Density-matrix bounds for HBS as the orbital space grows

The model geometry is linear, with these bond lengths in Å: B–S 1.61; B–H 1.19. H(M) is the Coulomb Hamiltonian of 10 electrons in the 5 highest filled orbitals of restricted Hartree–Fock/cc-pVTZ and the first M − 5 of their MP2 natural virtual orbitals, with 6 inner orbitals (4 a₁, 1 b₁, 1 b₂) kept full. This finite model is defined by its integrals in double precision, and its lower bounds say nothing about the continuum.

Orbitals (C2v labels; main atomic weights; outer means beyond the valence shells):
1 (a₁): σ(B–S); S 3s 64%, B 2s 17%
2 (a₁): σ(B–H); H 1s 40%, B 2s 27%, B 2p 21%
3 (a₁): σ(B–S); S 3p 59%, B 2p 17%
4 (b₁), 5 (b₂): π(B–S); S 3p 75%, B 2p 24%
6 (b₁), 7 (b₂): π*(B–S); B 2p 63%, S 3p 23%, non-valence 14%
8 (a₁): σ*(B–S); S 3p 27%, B 2s 23%, non-valence 29%
9 (a₁), 10 (a₂): outer S dδ
11 (a₁): partly outer σ

E(M) is its lowest singlet eigenvalue, in millihartree (mEh) from the Hartree–Fock determinant Φ, at −422.8348 hartree. How tight are the lower bounds at M = 7, 8, 10 and 11, and does a bound for one space hold in the next?

Energy bounds are rounded outwards (lower ones down, upper ones up), and the tabulated MP2, CCSD and CCSD(T) energies towards E. The gaps and percentages that follow come from the printed numbers.

⟨H⟩ is linear in the one- and two-electron density matrices (the moments), so its minimum under conditions that every state obeys is a lower bound, here certified in interval arithmetic. The minimizing moments are called the optimum. With annihilators a, occupations n = a†a and their total N, ⟨B†B⟩ ≥ 0 for any linear combination B of monomials aa (D), a†a† (Q) or a†a (G). For aaa (T1) or a†aa (T2), the three-electron terms cancel in ⟨B†B + BB†⟩ ≥ 0. The moments are spin-invariant, and obey the sum rules ⟨X(N − 10)⟩ = ⟨XS_z⟩ = 0 for X = 1 or a†a.

The MP2 occupations of orbitals 6 to 11 are 0.044, 0.044, 0.029, 0.016, 0.016, 0.014. Full CI gives the trial states Ψ, which are numerically exact.
M | determinants | totally symmetric singlet functions | distinct moments | E ≤
7 | C(7,5)² = 441 | 60 | 209 | −44.810
8 | C(8,5)² = 3,136 | 328 | 352 | −74.943
10 | C(10,5)² = 63,504 | 4,984 | 755 | −113.915
11 | C(11,5)² = 213,444 | 15,568 | 1,117 | −125.79

Lower bounds, each with its gap over the correlation energy −E(M) and its seconds (– was not run):
M | DQ | DQG | DQG+T1 | DQG+T1+T2
7 | −135.6 (203%, 0.08) | −46.360 (3.5%, 0.2) | −45.973 (2.6%, 0.3) | −45.030 (0.49%, 1.4)
8 | −418 (458%, 0.1) | −81.31 (8.5%, 0.3) | −78.42 (4.6%, 0.7) | −75.282 (0.45%, 3.4)
10 | −750 (558%, 0.6) | −142.6 (25%, 1.0) | −125.76 (10%, 2.9) | −114.837 (0.81%, 17)
11 | −1131 (799%, 1.6) | −165.2 (31%, 1.6) | −143.38 (14%, 6.9) | –

At M = 7 (moments are uncertified), the DQG optimum violates T1, for example on orbitals 5 [π(B–S)] and 6, 7 [π*(B–S)]. Take B₁ = a₇↑a₆↑a₅↓ and B₂ = a₇↑a₆↓a₅↑ (braces are anticommutators).
rounded mean of | Ψ | DQG
{B₁†, B₁} = n₅↓n₆↑n₇↑ + (1−n₅↓)(1−n₆↑)(1−n₇↑) = 1 − n₅↓ − n₆↑ − n₇↑ + n₅↓n₆↑ + n₅↓n₇↑ + n₆↑n₇↑ | 0.00582 | 0.00527
{B₂†, B₂} = n₅↑n₆↓n₇↑ + (1−n₅↑)(1−n₆↓)(1−n₇↑) | 0.00093 | 0.00181
{B₁†, B₂} = [n₇↑ + (1−n₇↑)]a†₅↓a†₆↑a₆↓a₅↑ = a†₅↓a†₆↑a₆↓a₅↑ | 0.00213 | 0.00326
In the last column the cross term's size exceeds the Cauchy–Schwarz limit √(0.00527×0.00181) = 0.00309. For B = B₁ − 2B₂, ⟨B†B + BB†⟩ = 0.00527 + 4×0.00181 − 4×0.00326 = −0.00053, against 0.00102 in Ψ. Alone, this 2×2 block gains next to nothing.

At M = 7, the DQG optimum violates T2, for example on orbitals 4, 5 [π(B–S)] and 7 [π*(B–S)]. Take B₁ = a†₄↓a₇↓a₅↑ and B₂ = a†₄↑a₇↑a₅↑.
rounded mean of | Ψ | DQG
{B₁†, B₁} = (1−n₄↓)n₅↑n₇↓ + n₄↓(1−n₅↑)(1−n₇↓) = n₄↓ − n₄↓n₅↑ − n₄↓n₇↓ + n₅↑n₇↓ | 0.0060 | 0.0042
{B₂†, B₂} = (1−n₄↑)n₅↑n₇↑ + n₄↑(1−n₅↑)(1−n₇↑) | 0.0011 | 0.0007
{B₁†, B₂} = −[n₅↑ + (1−n₅↑)]a†₄↑a†₇↓a₇↑a₄↓ = −a†₄↑a†₇↓a₇↑a₄↓ | −0.0021 | −0.0033
In the last column the cross term's size exceeds the Cauchy–Schwarz limit √(0.0042×0.0007) = 0.0017. For B = B₁ + B₂, ⟨B†B + BB†⟩ = 0.0042 + 0.0007 − 2×0.0033 = −0.0017, against 0.0029 in Ψ. Alone, this 2×2 block gives E ≥ −46.314, closing 3.0% of the gap.

At M = 8, the DQG optimum violates T1, for example on orbitals 3 [σ(B–S)], 6, 7 [π*(B–S)] and 8 [σ*(B–S)]. Take B₁ = a₈↑a₇↓a₇↑, B₂ = a₈↑a₆↓a₆↑ and B₃ = a₈↑a₃↓a₃↑.
rounded mean of | Ψ | DQG
{B₁†, B₁} = n₇↑n₇↓n₈↑ + (1−n₇↑)(1−n₇↓)(1−n₈↑) = 1 − n₇↑ − n₇↓ − n₈↑ + n₇↑n₇↓ + n₇↑n₈↑ + n₇↓n₈↑ | 0.9573 | 0.9587
{B₂†, B₂} = n₆↑n₆↓n₈↑ + (1−n₆↑)(1−n₆↓)(1−n₈↑) | 0.9573 | 0.9587
{B₃†, B₃} = n₃↑n₃↓n₈↑ + (1−n₃↑)(1−n₃↓)(1−n₈↑) | 0.0064 | 0.0036
{B₁†, B₂} = [n₈↑ + (1−n₈↑)]a†₇↑a†₇↓a₆↓a₆↑ = a†₇↑a†₇↓a₆↓a₆↑ | 0.0047 | 0.0018
{B₁†, B₃} = [n₈↑ + (1−n₈↑)]a†₇↑a†₇↓a₃↓a₃↑ = a†₇↑a†₇↓a₃↓a₃↑ | −0.0399 | −0.0525
{B₂†, B₃} = [n₈↑ + (1−n₈↑)]a†₆↑a†₆↓a₃↓a₃↑ = a†₆↑a†₆↓a₃↓a₃↑ | −0.0399 | −0.0525
For B = B₁ + B₂ + 14B₃, the last column gives ⟨B†B + BB†⟩ = 0.9587 + 0.9587 + 196×0.0036 + 2×0.0018 − 28×0.0525 − 28×0.0525 = −0.3134, against 0.9440 in Ψ. Alone, this 3×3 block gives E ≥ −81.22, closing 1.4% of the gap.

At M = 8, the DQG optimum violates T2, for example on orbitals 4, 5 [π(B–S)] and 6 [π*(B–S)]. Take B₁ = a†₅↓a₅↑a₄↑ and B₂ = a†₆↓a₆↑a₄↑.
rounded mean of | Ψ | DQG
{B₁†, B₁} = n₄↑n₅↑(1−n₅↓) + (1−n₄↑)(1−n₅↑)n₅↓ = n₅↓ + n₄↑n₅↑ − n₄↑n₅↓ − n₅↑n₅↓ | 0.0082 | 0.0056
{B₂†, B₂} = n₄↑n₆↑(1−n₆↓) + (1−n₄↑)(1−n₆↑)n₆↓ | 0.0012 | 0.0009
{B₁†, B₂} = [n₄↑ + (1−n₄↑)]a†₅↑a†₆↓a₆↑a₅↓ = a†₅↑a†₆↓a₆↑a₅↓ | 0.0018 | 0.0041
In the last column the cross term's size exceeds the Cauchy–Schwarz limit √(0.0056×0.0009) = 0.0022. For B = B₁ − 2B₂, ⟨B†B + BB†⟩ = 0.0056 + 4×0.0009 − 4×0.0041 = −0.0072, against 0.0058 in Ψ. Alone, this 2×2 block gives E ≥ −81.28, closing 0.5% of the gap.

The best bounds enclose the fall in E at each step. The last two columns name the first trial state that lies below the smaller space's lower bound.
step | at least | at most | undercuts DQG | undercuts DQ
7 → 8 | −45.030 − (−74.943) = 29.913 | −44.810 − (−75.282) = 30.472 | M = 8 | none here
8 → 10 | −75.282 − (−113.915) = 38.633 | −74.943 − (−114.837) = 39.894 | M = 10 | none here
10 → 11 | −114.837 − (−125.79) = 10.953 | −113.915 − (−143.38) = 29.465 | none here | none here
So a bound does not carry over: the best one for M = 7, 8 or 10 is provably false in the next space.

Floating-point approximations, and the side of E(M) on which the bounds put them:
M | MP2 | CCSD | CCSD(T)
7 | −34.6 above | −43.89 above | −44.55 above
8 | −66.8 above | −73.52 above | −74.43 above
10 | −101.6 above | −111.5 above | −113.10 above
11 | −111.2 above | −123.0 above | −124.90 above
With all 67 virtual orbitals, MP2 gives −262.5.